A moment bootstrap for the attractive Hubbard model on the square lattice at n = 1

Spin-½ electrons move on an infinite two-dimensional lattice. The bond vectors, in the lattice basis, are (1,0), (0,1). Each site has four bonds.

  H = −Σ_bonds t T_ij + Σ_sites (U/2) q_i²,

with T_ij = Σ_σ (c†_iσ c_jσ + h.c.) and q_i = n_i − 1. Here t = 1 and U = −8. There is n = 1 electron per site, and e is the ground-state energy per site. Which families of operators raise the lower bound on e most?

Bounds on e are rounded outwards (lower ones down, upper ones up). Gaps and percentages come from the rounded bounds.

For any operators O_a, the matrix ⟨O_a† O_b⟩ is positive semidefinite. The expectation values (moments) of a ground state averaged over the symmetries of H, particle–hole included, obey this. So the least energy of all symmetric moments that do, and that have the given density, is a lower bound, which a sum of squares certifies. Sites are named by position, so 10 is the site at (1,0). The equation of motion
  [c↑(11), H] = −[c↑(01) + c↑(10) + c↑(12) + c↑(21)] − 8(n↓(11) − ½) c↑(11)
suggests which O to try.

Positive density matrices on single bonds, kept throughout, give e ≥ −6.4722. At that optimum the amplitudes g = ⟨c†_i↑ c_j↑⟩ around a site have Σg² = 4 × 0.4472² ≈ 0.800, above Pauli's limit ⟨n↑⟩(1 − ⟨n↑⟩) = 0.500 × 0.500 ≈ 0.250. Operators are taken from windows: those of radius 0 to 2, counted in bonds, around the sites 00 01 02 10 11 hold 5, 14 and 27 sites. Taking as O every c_i and c†_i in the largest window gives −5.5159. That optimum has Σg² = 4 × 0.2134² ≈ 0.182. The site is empty, spin up, spin down or doubly occupied with probabilities 0.476, 0.024, 0.024 and 0.476, for which Cauchy–Schwarz allows 0.024(√0.476 + √0.476)² ≈ 0.046, so no state has these moments. Adding b_iσ = (2n_i,−σ − 1)c_iσ gives −4.7350. With windows of radius 0, 1 and 2 this bound is −5.0115, −4.7478 and −4.7350.

Upper bounds come from trial states. Uncorrelated sites, filled at random so as to minimize just the on-site terms, have energy −4. A BCS state (on-site pair amplitudes up to 0.45) gives e ≤ −4.4658. Separate strips holding 7/8 of the bonds, in matrix-product states of bond dimension 120, give e ≤ −4.4663. A gap is the distance from a lower bound to −4.4663, relative to the energy −4 + 4.4663 = 0.4663 gained over the uncorrelated sites.

Each round now tries every remaining family and keeps the best. One-site operators fill the window of radius 2, and the others that of radius 1, which has 19 bonds. Here a pair i, j is a bond; a triple i, j, k is any three connected sites; l is two bonds from i; S is the spin. Adjoints and all spin components are included. The 4-site ρ is the density matrix of the sites 00 01 10 11. A ground state also has ⟨[H, O]⟩ = 0, which is tried for number-conserving O of low degree whose equation needs no new moments. Trials above a size limit were skipped. Each entry is the rise of the rounded lower bound, in percent of the distance 0.2687 from −4.7350 to the upper bound, and 0 stands for anything under 0.05.
family | new moments at first | round 1 | round 2 | round 3 | round 4 | round 5 | round 6
{n_i, n_i², S_i, c†_i c_j} | 139 | 0 | 0 | 0.5 | 0.4 | 0.2 | 0.1
{c_i c_i, c_i c_j} | 53 | 0 | 0 | 0 | 0 | 0 | 0.1
q_i c_j | 67 | 10.9 | 4.2 | kept | kept | kept | kept
S_i c_j | 92 | 19.9 | kept | kept | kept | kept | kept
c†_i c_j c_j | 67 | 6.6 | 0.4 | 19.8 | kept | kept | kept
q_i q_j c_k | 518 | 0 | 0 | 1.3 | not tried | not tried | not tried
c_i c_j c_k | 217 | 0 | 0 | 0 | 0 | 0 | 0
c†_i c_l | 157 | 0 | 0 | 0 | 1.7 | 0.9 | 1.0
4-site ρ | 96 | 0 | 0 | 1.2 | 2.2 | kept | kept
⟨[H, O]⟩ = 0 | 0 | no equations | no equations | no equations | 1.0 | 1.0 | kept
Once q_i c_j is in, the gain from c†_i c_j c_j grows from 0.4% to 19.8%. Once c†_i c_j c_j is in, the gain from c†_i c_l grows from 0% to 1.7%. Most of what c†_i c_j c_j offered in round 1 is also supplied by S_i c_j.

In the ladder each row adds to those above it. The last columns are some uncertified means at one optimum. Sums and limits use their unrounded values.
added | moments | largest matrix | seconds for this solve alone | lower bound | gap | q_i² | T_ij | S_i·S_j | Σg² | its Cauchy–Schwarz limit
bonds only | 7 | 4 | <0.1 | −6.4722 | 430% | 0.724 | 1.789 | −0.207 | 0.800 | 0.200
c_i | 15 | 27 | <0.1 | −5.5159 | 225% | 0.952 | 0.854 | −0.036 | 0.182 | 0.046
b_i | 32 | 54 | <0.1 | −4.7350 | 58% | 0.887 | 0.593 | −0.041 | 0.088 | 0.100
S_i c_j | 124 | 92 | 0.2 | −4.6814 | 46% | 0.875 | 0.591 | −0.017 | 0.087 | 0.110
q_i c_j | 228 | 130 | 0.4 | −4.6700 | 44% | 0.877 | 0.580 | −0.018 | 0.084 | 0.108
c†_i c_j c_j | 369 | 168 | 0.8 | −4.6169 | 32% | 0.876 | 0.556 | −0.019 | 0.077 | 0.108
4-site ρ | 446 | 168 | 1 | −4.6110 | 31% | 0.876 | 0.553 | −0.019 | 0.077 | 0.109
⟨[H, O]⟩ = 0 | 446 | 168 | 1 | −4.6083 | 30% | 0.871 | 0.562 | −0.020 | 0.079 | 0.112
c†_i c_l | 595 | 168 | 2 | −4.6056 | 30% | 0.870 | 0.562 | −0.020 | 0.079 | 0.113
all the others at once | 1838 | 288 | 14 | −4.6036 | 29% | 0.870 | 0.561 | −0.020 | 0.079 | 0.113
A spin with four neighbours has Σ_j S_i·S_j ≥ −1.5. In the row 'c_i', a site holds a spin with probability 0.048, which allows −0.072, yet the sum is −0.143. The later rows respect this to 0.01.

From the bound −4.6056 after round 6, leaving out c_i costs 0.1762; b_i costs 0.1676; c†_i c_j c_j costs 0.0612; q_i c_j costs 0.0562; S_i c_j costs 0.0093; 4-site ρ costs 0.0041; ⟨[H, O]⟩ = 0 costs 0.0029; c†_i c_l costs 0.0027.

The gap 0.1373 of the best bound splits among the terms of H by the difference of their uncertified means:
term | coefficient per site | mean in the bound | in the best trial state | part of the gap
q_i² | −4 | 0.8704 | 0.9058 | −0.142
T_ij | −2 | 0.5610 | 0.4216 | 0.279

Result: −4.6036 ≤ e ≤ −4.4663, a gap of 29%.